Raising a lower bound with batches of operators: 4 electrons in 4 orbitals of [NC···H···BeH]⁺ with H1 2.35 Å from C and 1.29 Å from Be

The reacting complex [NC···H···BeH]⁺, with H1 2.35 Å from C and 1.29 Å from Be, in a straight line. Bond lengths in Å: C–N 1.14. We keep 4 electrons in 4 localized RHF/6-31G orbitals, and freeze the other 14. Filled in the mean field: 1 = σ(C–H1–Be), 2 = π(C–N). Empty: 3 = σ*(H1–C), 4 = π*(C–N).

Let a_p and b_p remove an up and a down electron from orbital p, and E_pq = a_p†a_q + b_p†b_q. Then H = Σ h_pq E_pq + ½ Σ (pq|rs) (E_pq E_rs − δ_qr E_ps) is defined by these rounded integrals, with h_pq = h_qp and (pq|rs) = (qp|rs) = (rs|pq). Any others are set to zero. That can drop small repulsion integrals. With that and the rounding, this H is only a model of the active space. Energies are in millihartree.
h11 = −1721, h22 = −1800, h33 = −1615, h44 = −1421, h13 = 93, h24 = −63
(11|11) = 479, (11|22) = 228, (11|33) = 391, (11|44) = 240, (22|22) = 540, (22|33) = 404, (22|44) = 541, (33|33) = 571, (33|44) = 427, (44|44) = 559
(12|12) = 6, (13|13) = 125, (14|14) = 10, (23|23) = 16, (24|24) = 169, (34|34) = 25
(11|13) = 78, (11|24) = 51, (22|13) = −89, (22|24) = −32, (33|13) = −93, (33|24) = 100, (44|13) = −97, (44|24) = −30
(12|14) = 6, (12|23) = −7, (12|34) = −11, (13|24) = −39, (14|23) = −10, (14|34) = −11, (23|34) = 13

E₀ is the lowest energy of this finite-basis H for N↑ = 2 up and N↓ = 2 down electrons. Write u_p = a_p†a_p and d_p = b_p†b_p for the occupations. ⟨H⟩ is linear in the moments, the expectation values of normal-ordered products, which make up the reduced density matrices (RDMs). As H is real, we can take the state to be real, so that a product and its adjoint have the same moment. We also average every state over exchanging up and down, so that ⟨d1⟩ = ⟨u1⟩ and so on. Minimizing ⟨H⟩ over all values of the moments that meet a chosen set of necessary conditions is a semidefinite program, and gives a lower bound (the variational 2-RDM method, or bootstrap).

The N-representability conditions that we impose are:
- Sum rules: ⟨(N↑ − 2)X⟩ = ⟨(N↓ − 2)X⟩ = 0, where X is 1, a_p†a_q or b_p†b_q.
- The square O†O has ⟨O†O⟩ ≥ 0 for every real combination O of the operators in a chosen basis, so that their moment matrix ⟨A†B⟩ is positive semidefinite. It has a block for each way of changing N↑ and N↓, up to exchanging them: a†a (with b†b and 1), a†b, aa, ba, a†a†, a†b†, a and a†. Complete blocks give the P (pair), Q (hole pair) and G (particle–hole) conditions.

For a cubic operator O, the three-body terms cancel in the anticommutator {O†, O} = O†O + OO†, which we take as its square. So ⟨{O†, O}⟩ ≥ 0 is one more condition on the same moments (Erdahl). Cubic operators in the basis get blocks of their own, with entries ⟨{A†, B}⟩. The blocks are a†aa (with b†ba) and b†aa, which if complete give the T2 condition, and aaa and baa, which give T1.

This H is small enough to diagonalize, so we do that first. To make a trial state, we take the main kets of the exact lowest state, and optimize and round their amplitudes. This trial state, which we don't normalize, gives an upper bound. In its kets, pq creates the singlet pair a_p†b_q† + a_q†b_p†, and pp creates a_p†b_p†.
ψ = 500|11 22⟩ − 97|11 44⟩ − 70|22 33⟩ − 25|13 22⟩ + 14|33 44⟩ − 12|12 34⟩ − 6|11 33⟩ + 6|13 24⟩ + 5|24 33⟩ − 3|11 24⟩ + 3|13 44⟩
Its energy is U ≈ −5177.696, and its correlation energy, counted from its first ket, is 55. The orbitals hold 1.95, 1.92, 0.05 and 0.08 electrons. By the gap we mean U minus the lower bound, and by a gain or loss a rise or fall of the lower bound. We also use E₀ to judge our progress and decide when to stop.

We start with every linear and quadratic operator in the basis. The bound is then −5179.556.

For a large molecule, one solve for each operator is too slow, so here we add batches of up to 5. A candidate is an operator or small group that would give its block a negative eigenvalue at the minimizer, and its square is that of the lowest eigenvector. In each round we shortlist up to 80 candidates, by cheap estimates that use ψ. Choices are made before rounding, and ties or very near ties are broken arbitrarily. Gains, losses and computed bounds follow from the rounded gaps, so a very small gain or loss shows as zero. Moments, matrix entries, weights and other diagnostics are each rounded from unrounded values, so they can disagree in the last digits, or show as zero when small. Numbers are computed in floating point unless they are called proved. Proved bounds are rounded outwards, and the windows between them come from the printed numbers, as do percentages. By the minimizer we mean the optimal moments, taken near their analytic centre if they aren't unique.

If a square averages to −v at the minimizer, forcing it up to zero should raise the bound by about kv²/2, where k is its stiffness. A new operator often gains more than that, since it allows other squares too. One extra solve gives the stiffness of every square: 1/k = gᵀ(∇²Φ)⁻¹g, where g is the gradient of that average with respect to the independent moments, and Φ = −μ Σ log det is the interior-point solver's barrier, summed over the blocks and scalar inequalities, at the central path's point with μ = gap/200.

Candidates can overlap, if they push the minimizer the same way. With C_ij = g_iᵀ(∇²Φ)⁻¹g_j, the overlap of two is C_ij/√(C_ii C_jj), and a batch's joint estimate is the maximum of w·v − wᵀCw/2 over weights w ≥ 0. We fill batches in several ways: by violation per operator, by estimate per operator, by whatever adds most to the joint estimate per operator, and by estimate within each of the two most promising blocks, if that gives a full batch that is new. We then solve again for each batch and keep the best. The gains of single candidates and pairs are shown only for comparison, and the pairs are mostly those with the lowest and highest overlaps.

The dual solution is a certificate: it writes ⟨H⟩ as the bound plus nonnegative terms, such as weighted squares. A term's slack is its value in ψ, so the slacks add up to the gap and show where the bound, or ψ, falls short. In a tight certificate, an operator's square can therefore have a large weight only if the operator nearly annihilates ψ. A certificate's split into squares isn't unique, so squares that we quote in different places can come from different splits.

Round 1. The gap is 1.860.
Terms with most slack, taking at most one from each block: the square of a1†a2 + b1†b2 + 0.96 a4†a3 + 0.96 b4†b3 + … with weight 11 has 0.62.
The candidates in any of the batches:
add | lowest eigenvector of the enlarged matrix | eigenvalue −v | eigenvector's square in ψ | k | kv²/2 | gain
a2†a3a1, b4†b3a3 | a2†a3a1 + 0.2 b4†b3a3 | −0.0014 | 0.00030 | 430000 | 0.42 | 0.289
b1†a3a1, b2†a4a1 | b1†a3a1 + 0.2 b2†a4a1 | −0.0011 | 0.00021 | 500000 | 0.30 | 0.204
b3†a3a1, b4†a4a1, b4†a3a2 | 0.8 b3†a3a1 − 0.6 b4†a4a1 + 0.3 b4†a3a2 | −0.0023 | 0.00053 | 73000 | 0.19 | 0.370
b3†a4a1, b4†a3a1, b4†a4a2 | 0.8 b4†a4a2 + 0.5 b4†a3a1 + 0.2 b3†a4a1 | −0.0021 | 0.00029 | 480000 | 1.1 | 0.604
b4a3a1, b3a3a2, b4a4a2 | 0.8 b4a3a1 + 0.5 b4a4a2 − 0.2 b3a3a2 | −0.0021 | 0.00029 | 480000 | 1.1 | 0.604
b4a4a1, b3a4a2 | b3a4a2 − 0.2 b4a4a1 | −0.0015 | 0.00020 | 140000 | 0.16 | 0.168
b2a3a2, b1a4a2 | b1a4a2 − 0.2 b2a3a2 | −0.0011 | 0.00021 | 500000 | 0.30 | 0.204
Some pairs of them:
one | other | overlap | gain from both
b1†a3a1, b2†a4a1 | b3†a4a1, b4†a3a1, b4†a4a2 | 0.35 | 0.604
b1†a3a1, b2†a4a1 | b2a3a2, b1a4a2 | 1.00 | 0.204
b3†a3a1, b4†a4a1, b4†a3a2 | b2a3a2, b1a4a2 | 0.01 | 0.519
b3†a4a1, b4†a3a1, b4†a4a2 | b4a3a1, b3a3a2, b4a4a2 | 1.00 | 0.604
The batches:
filled by | candidates | sum of estimates | joint estimate | gain
most violated | b3†a3a1, b4†a4a1, b4†a3a2; b4a4a1, b3a4a2 | 0.35 | 0.21 | 0.370
highest estimates | b3†a4a1, b4†a3a1, b4†a4a2; a2†a3a1, b4†b3a3 | 1.52 | 1.1 | 0.604
best joint estimate | b3†a4a1, b4†a3a1, b4†a4a2; b1†a3a1, b2†a4a1 | 1.40 | 1.1 | 0.604
block baa only | b4a3a1, b3a3a2, b4a4a2; b2a3a2, b1a4a2 | 1.40 | 1.1 | 0.604
We keep a2†a3a1, b4†b3a3, b3†a4a1, b4†a3a1 and b4†a4a2.

Round 2. The gap is 1.256.
The candidates in any of the batches:
add | eigenvector | −v | in ψ | k | kv²/2 | gain
b2†b3a1 | 0.8 a2†a3a1 + 0.6 b2†b3a1 + 0.1 b4†b3a3 | −0.0012 | 0.0010 | 74000 | 0.053 | 0.039
b2†b1a3 | 0.7 a2†a3a1 − 0.6 b2†b1a3 + 0.3 b4†b3a3 | −0.00081 | 0.0016 | 39000 | 0.013 | 0.015
b1†a2a1 | 0.7 b4†a4a2 + 0.5 b4†a3a1 + 0.5 b1†a2a1 + 0.2 b3†a4a1 | −0.00075 | 0.00069 | 64000 | 0.018 | 0.043
b1†a2a1, b3†a3a2 | 0.6 b3†a3a2 − 0.6 b4†a4a2 − 0.5 b1†a2a1 − 0.3 b3†a4a1 + … | −0.0026 | 0.00039 | 46000 | 0.16 | 0.297
b2†a3a1 | b2†a3a1 + 0.2 b4†a4a2 − 0.1 b4†a3a1 + 0.04 b3†a4a1 | −0.00042 | 0.00014 | 590000 | 0.052 | 0.134
b2†a4a2, b3†a3a2, b3†a4a3 | 0.5 b3†a3a2 − 0.5 b2†a4a2 − 0.5 b4†a4a2 + 0.4 b3†a4a3 + … | −0.0031 | 0.00074 | 58000 | 0.28 | 0.173
b3†a4a3 | 0.8 b4†a4a2 − 0.5 b3†a4a3 − 0.4 b4†a3a1 + 0.05 b3†a4a1 | −0.00061 | 0.00017 | 100000 | 0.019 | 0.031
b2a3a1, b2a4a2 | b2a4a2 − 0.3 b2a3a1 | −0.00063 | 0.000063 | 590000 | 0.12 | 0.114
b2a4a1, b2a3a2, b3a4a2, b2a4a3 | 0.6 b2a4a1 − 0.6 b3a4a2 − 0.5 b2a4a3 − 0.2 b2a3a2 | −0.0027 | 0.00017 | 80000 | 0.29 | 0.133
b2a4a2 | b2a4a2 | −0.00040 | 0.00013 | 530000 | 0.042 | 0.065
Some pairs of them:
one | other | overlap | gain from both
b2†b3a1 | b3†a4a3 | −0.35 | 0.066
b2†a3a1 | b2a3a1, b2a4a2 | 0.94 | 0.150
b2†a3a1 | b2a4a2 | 0.99 | 0.134
The batches:
filled by | candidates | sum of estimates | joint estimate | gain
most violated | b1†a2a1, b3†a3a2; b2†b3a1; b2†b1a3; b3†a4a3 | 0.245 | 0.30 | 0.380
highest estimates | b2†a4a2, b3†a3a2, b3†a4a3; b2a3a1, b2a4a2 | 0.40 | 0.39 | 0.337
best joint estimate | b2†a4a2, b3†a3a2, b3†a4a3; b2a3a1, b2a4a2 | 0.40 | 0.39 | 0.337
block baa only | b2a4a1, b2a3a2, b3a4a2, b2a4a3; b2a4a2 | 0.332 | 0.33 | 0.212
block b†aa only | b2†a4a2, b3†a3a2, b3†a4a3; b2†a3a1; b1†a2a1 | 0.350 | 0.33 | 0.517
We keep b1†a2a1, b2†a3a1, b2†a4a2, b3†a3a2 and b3†a4a3. The new certificate has b3†a3a2 in the square of b3†a3a2 − 0.9 b1†a2a1 − 0.59 b2†a3a1 − 0.28 b4†a3a1 + …, with weight 108.

Round 3. The gap is 0.739.
Terms with most slack: the square of a2†a4 + b2†b4 − 0.53 a1†a3 − 0.53 b1†b3 + … with weight 219 has 0.30; the square of b4a2 − b2a4 − 0.3 b3a1 + 0.3 b1a3 with weight 81 has 0.07.
The candidates in any of the batches:
add | eigenvector | −v | in ψ | k | kv²/2 | gain
b1†a4a3 | 0.7 b3†a4a3 + 0.5 b4†a4a2 − 0.4 b2†a4a2 + 0.04 b1†a4a3 + … | −0.00050 | 0.000034 | 140000 | 0.018 | 0.024
b2†a4a1, b2†a3a2, b4†a3a2 | b2†a3a2 − 0.2 b2†a4a1 − 0.09 b4†a3a2 | −0.0010 | 0.00022 | 120000 | 0.060 | 0.080
b2†a3a2, b4†a4a3 | b4†a4a3 − 0.3 b2†a3a2 | −0.00050 | 0.000058 | 220000 | 0.028 | 0.029
b3†a2a1 | 0.6 b1†a2a1 + 0.5 b2†a3a1 + 0.5 b3†a3a2 − 0.07 b3†a2a1 + … | −0.00085 | 0.00018 | 120000 | 0.043 | 0.099
b3†a4a2 | b3†a4a2 | −0.00036 | 0.00013 | 510000 | 0.033 | 0.026
b4†a4a3 | b4†a4a3 | −0.00019 | 0.00040 | 130000 | 0.002 | 0.002
b4a2a1 | b4a2a1 | −0.00019 | 0.00040 | 130000 | 0.002 | 0.002
b3a3a1 | b3a3a1 | −0.00036 | 0.00013 | 510000 | 0.033 | 0.026
b3a3a1, b4a3a2 | b3a3a1 − 0.2 b4a3a2 | −0.00057 | 0.000078 | 530000 | 0.086 | 0.059
b2a3a2, b1a4a2 | b1a4a2 − 0.1 b2a3a2 | −0.00041 | 0.000071 | 800000 | 0.067 | 0.042
Some pairs of them:
one | other | overlap | gain from both
b2†a4a1, b2†a3a2, b4†a3a2 | b4†a4a3 | −0.31 | 0.209
b3†a4a2 | b3a3a1 | 1.00 | 0.026
b4†a4a3 | b4a2a1 | 1.00 | 0.002
The batches:
filled by | candidates | sum of estimates | joint estimate | gain
most violated | b3†a2a1; b1†a4a3; b3†a4a2; b3a3a1; b4†a4a3 | 0.129 | 0.10 | 0.232
highest estimates | b3a3a1, b4a3a2; b3†a2a1; b3†a4a2; b1†a4a3 | 0.180 | 0.13 | 0.287
best joint estimate | b3a3a1, b4a3a2; b3†a2a1; b2†a3a2, b4†a4a3 | 0.157 | 0.14 | 0.203
block b†aa only | b3†a2a1; b3†a4a2; b2†a4a1, b2†a3a2, b4†a3a2 | 0.136 | 0.11 | 0.276
block baa only | b3a3a1, b4a3a2; b2a3a2, b1a4a2; b4a2a1 | 0.155 | 0.089 | 0.085
We keep b1†a4a3, b3†a2a1, b3†a4a2, b3a3a1 and b4a3a2. To see why b3†a4a3 and b1†a4a3 go together, note that (b3†a4a3)†|13 22⟩ = (b1†a4a3)†|11 22⟩. These kets have amplitudes −25 and 500 in ψ, so they cancel in the adjoint of b3†a4a3 + 0.05 b1†a4a3. Its square averages to 0.00027 in ψ, against 0.0026 for b3†a4a3 alone.

Round 4. The gap is 0.452.
Slack in each block or other part of the certificate, leaving out any that rounds to zero: a†a 0.288, a†b 0.017, ba 0.012, a†b† 0.067, b†aa 0.036, baa 0.032.
Terms with most slack: the square of a2†a4 + b2†b4 − 0.22 a1†a3 − 0.28 + … with weight 275 has 0.26; the square of a1†b2† + a2†b1† − 0.1 a1†b4† − 0.1 a4†b1† + … with weight 42 has 0.05.
The candidates in any of the batches:
add | eigenvector | −v | in ψ | k | kv²/2 | gain
b1†a4a1 | 0.8 b3†a3a2 + 0.4 b1†a4a1 + 0.3 b2†a4a2 − 0.2 b3†a4a1 + … | −0.000076 | 0.000024 | 1400000 | 0.004 | 0.010
b1†a3a2 | 0.7 b2†a4a2 + 0.5 b3†a3a2 + 0.4 b4†a4a2 + 0.1 b1†a3a2 + … | −0.00020 | 0.000008 | 1200000 | 0.024 | 0.037
b2†a4a1, b2†a3a2, b4†a3a2 | b2†a3a2 − 0.2 b2†a4a1 + 0.1 b3†a4a2 − 0.08 b4†a3a2 | −0.00035 | 0.00011 | 340000 | 0.021 | 0.052
b2†a4a3 | b3†a4a2 − 0.016 b2†a4a3 | −0.000061 | 0.000014 | 4000000 | 0.007 | 0.009
b2a2a1 | b3a3a1 − 0.08 b4a3a2 + 0.013 b2a2a1 | −0.000070 | 0.000021 | 5800000 | 0.014 | 0.020
b1a3a1 | 0.9 b3a3a1 + 0.4 b1a3a1 − 0.2 b4a3a2 | −0.00011 | 0.00010 | 2200000 | 0.013 | 0.018
b2a4a1, b2a3a2 | 0.9 b2a4a1 − 0.3 b4a3a2 − 0.2 b2a3a2 − 0.2 b3a3a1 | −0.00033 | 0.00010 | 360000 | 0.020 | 0.047
b4a4a1 | b3a3a1 − 0.06 b4a4a1 + … | −0.000020 | 0.000070 | 21000000 | 0.004 | 0.006
Some pairs of them:
one | other | overlap | gain from both
b1†a4a1 | b1†a3a2 | 0.47 | 0.059
b1†a3a2 | b4a4a1 | −0.21 | 0.045
b2†a4a1, b2†a3a2, b4†a3a2 | b2a4a1, b2a3a2 | 0.97 | 0.053
b2†a4a3 | b2a2a1 | 0.98 | 0.020
The batches:
filled by | candidates | sum of estimates | joint estimate | gain
most violated | b1†a3a2; b2a4a1, b2a3a2; b1a3a1; b1†a4a1 | 0.061 | 0.044 | 0.095
highest estimates | b1†a3a2; b2a2a1; b1a3a1; b2a4a1, b2a3a2 | 0.071 | 0.057 | 0.089
best joint estimate | b1†a3a2; b2a2a1; b1a3a1; b2a4a1, b2a3a2 | 0.071 | 0.057 | 0.089
block baa only | b2a2a1; b1a3a1; b2a4a1, b2a3a2; b4a4a1 | 0.051 | 0.043 | 0.099
block b†aa only | b1†a3a2; b2†a4a3; b2†a4a1, b2†a3a2, b4†a3a2 | 0.052 | 0.034 | 0.075
We keep b2a2a1, b1a3a1, b2a4a1, b4a4a1 and b2a3a2.

Round 5. The gap is 0.353.
The candidates in any of the batches:
add | eigenvector | −v | in ψ | k | kv²/2 | gain
b1†a4a1 | 0.5 b2†a4a2 + 0.5 b1†a4a1 + 0.4 b3†a3a2 + 0.4 b1†a2a1 + … | −0.00010 | 0.000018 | 480000 | 0.002 | 0.008
b1†a3a2 | 0.6 b2†a4a2 + 0.5 b3†a3a2 + 0.5 b3†a4a3 + 0.1 b1†a3a2 + … | −0.00015 | 0.000011 | 570000 | 0.006 | 0.018
b2†a2a1, b2†a3a2, b4†a3a2 | 0.9 b2†a2a1 − 0.4 b2†a3a2 + 0.1 b4†a3a2 + 0.1 b3†a4a2 | −0.00047 | 0.000068 | 160000 | 0.018 | 0.018
b4a2a1 | 0.8 b4a2a1 − 0.6 b4a3a2 − 0.1 b2a3a2 + 0.09 b2a4a1 + … | −0.00050 | 0.000025 | 130000 | 0.016 | 0.039
b1a4a2 | 0.7 b1a4a2 − 0.5 b2a4a1 − 0.5 b4a3a2 − 0.2 b3a3a1 + … | −0.000094 | 0.000018 | 570000 | 0.003 | 0.008
b3a4a2 | 0.6 b3a4a2 − 0.5 b2a4a1 − 0.4 b4a3a2 − 0.4 b3a3a1 + … | −0.000054 | 0.000033 | 810000 | 0.001 | 0.007
b2a4a3 | 0.8 b2a4a3 − 0.6 b2a4a1 + 0.2 b4a4a1 − 0.1 b4a3a2 + … | −0.00060 | 0.000029 | 140000 | 0.025 | 0.042
b4a4a3 | 0.8 b2a4a1 + 0.6 b3a3a1 + 0.2 b1a3a1 + 0.015 b4a4a3 + … | −0.000057 | 0.000035 | 6800000 | 0.011 | 0.007
Some pairs of them:
one | other | overlap | gain from both
b2†a2a1, b2†a3a2, b4†a3a2 | b2a4a3 | 0.98 | 0.042
b4a2a1 | b2a4a3 | 0.96 | 0.063
b1a4a2 | b3a4a2 | −0.27 | 0.014
The batches:
filled by | candidates | sum of estimates | joint estimate | gain
most violated | b2a4a3; b4a2a1; b2†a2a1, b2†a3a2, b4†a3a2 | 0.059 | 0.025 | 0.063
highest estimates | b2a4a3; b4a2a1; b4a4a3; b1†a3a2; b1a4a2 | 0.061 | 0.040 | 0.077
best joint estimate | b2a4a3; b4a4a3; b1a4a2; b1†a3a2; b3a4a2 | 0.046 | 0.040 | 0.068
block baa only | b2a4a3; b4a2a1; b4a4a3; b1a4a2; b3a4a2 | 0.056 | 0.039 | 0.075
block b†aa only | b1†a3a2; b2†a2a1, b2†a3a2, b4†a3a2; b1†a4a1 | 0.026 | 0.020 | 0.035
We keep b1†a3a2, b4a2a1, b1a4a2, b2a4a3 and b4a4a3.

With 25 operators added, the bound is −5177.972 and the gap is 0.276. We stop here, because we find too few candidates to choose between batches.

To judge what completing one block would gain, we can add up kv²/2 over the negative eigenvectors that it would have at the last minimizer:
block | lowest eigenvalue | Σ kv²/2 | gain
a†aa | −0.00061 | 0.10 | 0.187
b†aa | −0.000024 | 0.005 | 0.009
aaa | 0 | 0 | 0.000
baa | −0.000024 | 0.005 | 0.009
Completing every cubic block would leave a gap of 0.089.

The sum-of-squares certificate for the conditions that we chose, rounded to rational numbers and verified in exact arithmetic, proves E₀ ≥ −5177.972. These are some of its main squares:
weight | operator | slack
539 | b4a4 + 0.2 b2a2 + 0.07 b3a3 + 0.07 b4a2 + … | 0.017
530 | a1†b1† + 0.18 a1†b3† + 0.18 a3†b1† + 0.12 a3†b3† + … | 0.017
88 | b2†b4 − 0.92 b1†b3 + 0.86 a2†a4 − 0.78 a1†a3 + … | 0.128
471 | b3†a3a2 − 0.2 b3†a4a1 − 0.15 b2†a4a2 + 0.14 b2†a3a1 + … | 0.005
365 | b4a2a1 − 0.4 b1a3a1 + 0.21 b2a4a1 − 0.2 b1a4a2 + … | 0.009
286 | b4†a4a2 + 0.75 b2†a3a1 − 0.51 b4†a3a1 + 0.39 b2†a4a2 + … | 0.005
Note that a1†b1†|22 33⟩ = a3†b3†|11 22⟩. These kets have amplitudes −70 and 500 in ψ, so they cancel in a1†b1† + 0.14 a3†b3†. Its square averages to 0.00016 in ψ, against 0.019 for a1†b1† alone.
Since b4a2a1 takes an electron from the nearly empty π*(C–N), and its adjoint puts an electron into the nearly full σ(C–H1–Be), both nearly annihilate ψ, and its square averages to only 0.0004 there.
Since b2†a3a1 takes an electron from the nearly empty σ*(H1–C), and its adjoint puts an electron into the nearly full σ(C–H1–Be), both nearly annihilate ψ, and its square averages to only 0.0001 there.

With the trial state, we have proved −5177.972 ≤ E₀ ≤ −5177.695, a window of 0.277, or 0.50% of ψ's correlation energy. Our earlier diagonalization gave E₀ ≈ −5177.735, so the lower bound is off by 0.237 and the upper by 0.040.